The mass polarization in the lowest ²P° level of Ar¹⁵⁺, from bounds on energies

Ar¹⁵⁺ has three electrons around a clamped point nucleus of charge Z = 18. In the continuum, H = Σᵢ(pᵢ²/2 − 18/rᵢ) + Σᵢ<ⱼ 1/rᵢⱼ hartree. The sector ²P° has spin 1/2, L = 1 and odd parity, with multiplets at E₁ ≤ E₂ ≤ …. Enclose the mean of A = Σᵢ<ⱼ pᵢ·pⱼ in the exact state at E₁.

Bounds, including those on the percentage change in the shift, are rounded outwards (lower ones down, upper ones up). Widths and that change come from the printed bounds.

Let E(s) be the lowest ²P° level of H + sA. Using the exact state as a trial function for it gives E(s) ≤ E₁ + s⟨A⟩. So an upper bound on E₁ and a lower bound on E(s) confine ⟨A⟩, from below if s > 0 and from above if s < 0. With 300 Gaussians exp(−Σ aᵢⱼ rᵢ·rⱼ) times one component of a vector u, with u linear in the rᵢ, projected on ²P°, E₁ ≤ −345.349271. That state has ⟨A⟩ = −17.64, which isn't a bound. A separate calculation gives E₁ ≥ −345.350 and E₂ ≥ −327.261.

With T the kinetic energy, (Σpᵢ)² ≥ 0 gives A ≥ −T, and Σ(pᵢ − pⱼ)² ≥ 0 gives A ≤ 2T. The virial theorem has ⟨T⟩ = −E₁, so for free −345.350 ≤ ⟨A⟩ ≤ 690.700.

Temple's inequality for H + sA needs a lower bound ρ on its second level. The kinetic energy T + sA is at least (1 − s)T for s > 0, and (1 − 2|s|)T for s < 0. By dilation, −327.261 divided by the same factor will do. It sinks to −345.349271 at s = 0.052 and s = −0.026, which limits the steps. We reoptimize the Gaussians for each s, and use the form of the inequality that weights the residual by inverse kinetic energy, in ball arithmetic. The sixth column is the width of E(s)'s enclosure divided by the size of s.
s | ρ | E(s) ≤ | E(s) ≥ | ⟨A⟩ | width per step | seconds
−0.01 | −333.940 | −345.184201 | −345.185235 | ≤ −16.40 | 0.10 | 14
−0.003 | −329.237 | −345.297365 | −345.298095 | ≤ −17.058 | 0.24 | 13
−0.001 | −327.917 | −345.331742 | −345.332419 | ≤ −16.852 | 0.68 | 13
−0.0003 | −327.458 | −345.343990 | −345.344590 | ≤ −15.60 | 2.0 | 14
0.0003 | −327.360 | −345.354574 | −345.355231 | ≥ −19.87 | 2.2 | 13
0.001 | −327.589 | −345.367028 | −345.367679 | ≥ −18.408 | 0.65 | 13
0.003 | −328.246 | −345.403221 | −345.403905 | ≥ −18.212 | 0.23 | 14
0.01 | −330.567 | −345.537045 | −345.537879 | ≥ −18.87 | 0.083 | 14

The best steps are 0.003 and −0.003, so −18.212 ≤ ⟨A⟩ ≤ −17.058, a width of 0.33% of the kinetic energy. At s = 0 the same inequality gives E₁ ≥ −345.349927, a width of only 6.6×10⁻⁴. The upper bounds at s = 0 and ±0.01 bend as −110s², so a step costs about 110|s| + 6.6×10⁻⁴/|s|. That is least at |s| = 0.0024, where the two sides add up to 1.1, against the actual 1.2.

To first order a nucleus of mass M shifts the level by ⟨(Σpᵢ)²⟩/2M = (−E₁ + ⟨A⟩)/M. With −345.349927 ≤ E₁ ≤ −345.349271, the numerator lies in [327.1, 328.3]. In this level, 1s²2p at large Z, the momenta are proved to be opposed on average, which takes 4.93 to 5.28% from the shift that reduced masses alone would give.